Density-matrix conditions for a 12-site piece of the triangular lattice in the attractive Hubbard model

The sites, with one orbital each, lie on a triangular grid:

   1
 2   3   4   5
       6   7   8   9
                10  11  12

The 18 nearest-neighbour bonds are 1–2–3–4–5, 6–7–…–12, 1–3, 3–6, 4–6, 4–7, 5–7, 5–8, 8–10 and 9–11. The Hamiltonian is H = −t Σ hᵢⱼ + U Σ nᵢ↑nᵢ↓, where hᵢⱼ = Σσ (c†ᵢσ cⱼσ + h.c.) hops along a bond. Here t = 1 and U = −6, so energies are in units of t.

We bound E₀, the lowest energy of this finite lattice model with 11 electrons and any spin, by minimizing ⟨H⟩ under conditions that every two-electron density matrix obeys. The dual solutions are verified in interval arithmetic.

Bounds are rounded outwards (lower ones down, upper ones up, after a tiny safety margin that can shift even round values). Gaps, gains and their percentages come from the printed numbers.

The one-electron levels are −3.390, −2.623, −1.874, −0.836, −0.253, 0.541, 1 (three times), 1.530, 1.735 and 2.170, so 11 free electrons leave an open shell, with one in the orbital at 0.541. The best determinant found gives E₀ ≤ −36.258 and a Lanczos vector of spin 1/2 over 731,808 determinants gives E₀ ≤ −38.489, a correlation energy of 2.231.

Averaged over spin rotations and the four permutations of the sites that preserve H, the one- and two-electron density matrices have 2967 distinct entries, which fix ⟨H⟩ and are tied by ⟨Σnᵢ⟩ = 11 and ⟨c†c(Σnᵢ − 11)⟩ = 0. Condition D asks for ⟨A†A⟩ ≥ 0 for every combination A of products cc, which gives blocks of 78 singlet and 66 triplet pairs. Alone, it lets all 55 electron pairs take the ground state of two electrons with the one-body terms divided by 10. That energy is at least −6.0245 for a singlet and −0.6013 for a triplet, so E₀ ≥ 55×(−6.0245) = −331.3475. This puts 2.99 electrons in one orbital.

Q does the same for c†c†, and G for c†c less a constant, with 144 charge and 144 spin operators. T1 and T2 ask for ⟨A†A + AA†⟩ ≥ 0 with A made of ccc or of c†cc, in which three-electron terms cancel. Here their terms lie on at most two sites or on one of the 27 connected triples. Symmetry splits the blocks further.

conditions | largest block | seconds | E₀ ≥ | gap/correlation energy
DQ | 57 | 8.4 | −330.895 | 13106%
DG | 102 | 13 | −41.026 | 114%
DQG | 102 | 13 | −40.672 | 98%
DQG + T1 | 131 | 18 | −40.562 | 93%
DQG + T2 terms within a bond | 102 | 16 | −40.650 | 97%
DQG + T2 terms on any two sites | 286 | 21 | −40.287 | 81%
DQG + T1 + T2 | 403 | 44 | −40.127 | 73%

The optima found violate the missing conditions by these lowest eigenvalues, for A with a unit vector of coefficients over distinct products of spin orbitals.

optimum | Q (singlet, triplet) | G (charge, spin) | T1 (spin ½, 3/2) | T2 (spin ½, 3/2)
D | −1.8, −1.8 | −12, −13 | −2.6, −2.5 | −13, −13
DQ | imposed | −4.5, −4.5 | −0.49, −0.42 | −4.5, −4.5
DG | −0.12, −0.026 | imposed | −0.10, −0.019 | −0.16, −0.096
DQG | imposed | imposed | −0.056, −0.028 | −0.080, −0.055
DQG + T1 | imposed | imposed | imposed | −0.068, −0.044

A most violated T2 operator at the DQG optimum has 0.1%, 64.1% and 35.8% of its weight on one, two and three sites. Of the 0.545 that T1 and T2 gain together, T1 alone brings 20% and T2 within bonds 4%. Taking one block out of DQG lowers its unrounded bound by 289.933 for G's spin block, 0.279 for Q's singlets, 0.070 for G's charge block and 0.060 for D's singlets, and by under 0.001 for D's triplets or Q's triplets. Some of the uncertified optimal moments compare with the symmetry-averaged trial state's as follows.

moment | DQ | DQG | all five | trial state
⟨n₁⟩ | 0.937 | 0.855 | 0.884 | 0.824
⟨n₃⟩ | 0.887 | 0.832 | 0.781 | 0.681
⟨n₄⟩ | 0.886 | 0.773 | 0.763 | 0.750
⟨n₅⟩ | 0.928 | 1.032 | 1.014 | 1.071
⟨n₆⟩ | 0.931 | 1.070 | 1.060 | 1.226
⟨n₁↑n₁↓⟩ | 4.682 | 0.368 | 0.378 | 0.337
⟨n₃↑n₃↓⟩ | 4.428 | 0.337 | 0.296 | 0.229
⟨n₄↑n₄↓⟩ | 4.420 | 0.311 | 0.297 | 0.243
⟨n₅↑n₅↓⟩ | 4.632 | 0.448 | 0.433 | 0.415
⟨n₆↑n₆↓⟩ | 4.649 | 0.466 | 0.456 | 0.515
⟨h₁₂⟩ | 0.073 | 0.942 | 0.929 | 1.042
⟨h₁₃⟩ | 0.074 | 0.701 | 0.709 | 0.726
⟨h₃₄⟩ | 0.079 | 0.600 | 0.602 | 0.572
⟨h₃₆⟩ | 0.078 | 0.704 | 0.701 | 0.723
⟨h₄₅⟩ | 0.072 | 0.636 | 0.600 | 0.754
⟨S₁·S₂⟩ | −0.003 | −0.047 | −0.048 | −0.059
⟨S₁·S₃⟩ | −0.003 | −0.030 | −0.035 | −0.037
⟨S₃·S₄⟩ | −0.003 | −0.021 | −0.027 | −0.022
⟨S₃·S₆⟩ | −0.003 | −0.027 | −0.032 | −0.033
natural occupation 5 | 0.978 | 1.457 | 1.396 | 1.545
natural occupation 6 | 0.902 | 0.777 | 0.721 | 0.961
natural occupation 7 | 0.901 | 0.422 | 0.428 | 0.303

As the electron number N varies, the first three rungs give these lower bounds.

N | best determinant | trial spin | E₀ ≤ | DQ | DG | DQG | last gap/correlation energy
7 | −24.702 | 1/2 | −26.571 | −127.372 | −28.307 | −28.234 | 89%
8 | −28.967 | 0 | −30.923 | −169.293 | −31.668 | −31.569 | 33%
9 | −30.549 | 1/2 | −32.856 | −217.219 | −34.924 | −34.771 | 83%
10 | −34.787 | 0 | −37.064 | −271.134 | −38.042 | −37.821 | 33%
11 | −36.258 | 1/2 | −38.489 | −330.895 | −41.026 | −40.672 | 98%
12 | −40.589 | 0 | −42.579 | −396.001 | −43.856 | −43.380 | 40%
13 | −41.929 | 1/2 | −43.824 | −337.037 | −46.556 | −46.021 | 116%